The mixture A₅B in a three-dimensional trap, with Coulomb forces

Five bosons A of mass 1 and one particle B of mass 6 move in ℝ³, each with p²/2m + ½mx² (ħ = ω = 1). A pair at distance r has V = 2/r for AA and V = 1/r for AB. E is the ground-state energy.

Bounds, including those on the pairs' levels, are rounded outwards (lower ones down, upper ones up). The gap and its percentage come from the printed numbers.

The total mass is 5 + 6 = 11. Post's identity makes H − 3/2 a sum of pair terms ½wp² + ½kr² + V, with k = mm′/11 and w = (m + m′)²/(11mm′). Bazley's projection certifies their levels.
pair | number | k | w | √(wk) | first order | level ≥
AA | 10 | 1/11 | 4/11 | 0.1818 | 0.2727 + 1.5958 | 1.2329
AB | 5 | 6/11 | 49/66 | 0.63636 | 0.9545 + 1.0447 | 1.8395
So E ≥ 1.5 + 10 × 1.2329 + 5 × 1.8395 = 23.0265.

The internal kinetic energy of A₅ can be reshared, since any normalized mix of pᵢ − P/N, pⱼ − P′/N′ and two species' relative momentum is conjugate to r, with P and P′ their total momenta. A share s from N bosons of total mass M gives like pairs w = 4s/M, and n unlike pairs √w = Σ√(s(N − 1)²/Mn) + √((M + M′)²/11MM′n). A gives 0.36 (was 5/11) to AA and 0.64 (was 6/11) to AB (0.35 s to optimize).
pair | w, rounded down | √(wk) | first order | level ≥
AA | 0.36 × 4/5 ≥ 0.28800 | 0.1618 | 0.2427 + 1.6916 | 1.2145
AB | [√(0.64 × 16/25) + √(11/150)]² ≥ 0.82955 | 0.67267 | 1.0090 + 1.0161 | 1.8793
Now E ≥ 1.5 + 10 × 1.2145 + 5 × 1.8793 = 23.0415.

From above take exp(−½Σar²), with a = −0.0094 for AA and 0.44 for AB. A pair has ⟨r²⟩ = (3/2)R and ⟨1/r⟩ = 2/√(πR), where R is its resistance in a network of conductances a. Modes within A have stiffness −5 × 0.0094 + 1 × 0.44 = 0.393. Energies are rounded up.
pair | R | (3/4)a(1/m + 1/m′) | (3/4)kR | ⟨V⟩ | all such pairs
AA | 2/0.393 ≈ 5.089 | −0.0141 | 0.3470 | 1.0004 | 13.3330
AB | (4/5)/0.393 + 1/2.200 ≈ 2.4902 | 0.3850 | 1.0188 | 0.7151 | 10.5945
With the centre of mass, E ≤ 25.4275.

So 23.0415 ≤ E ≤ 25.4275. The gap 2.3860 is 18% of the trial state's Σ|⟨V⟩| = 13.6, and resharing gained little. Gaussians of the unrounded widths overshoot the reshared levels by totals of 1.7535 for AA and 0.5222 for AB, leaving 0.1103 for the trial state's extra kinetic energy and rounding.

Scaling every V gives:
V for AB | A's share to AB | Post | reshared | upper
0.2/r | 0.68 | 12.682 | 12.722 | 12.952
4/r | 0.57 | 48.372 | 48.373 | 57.436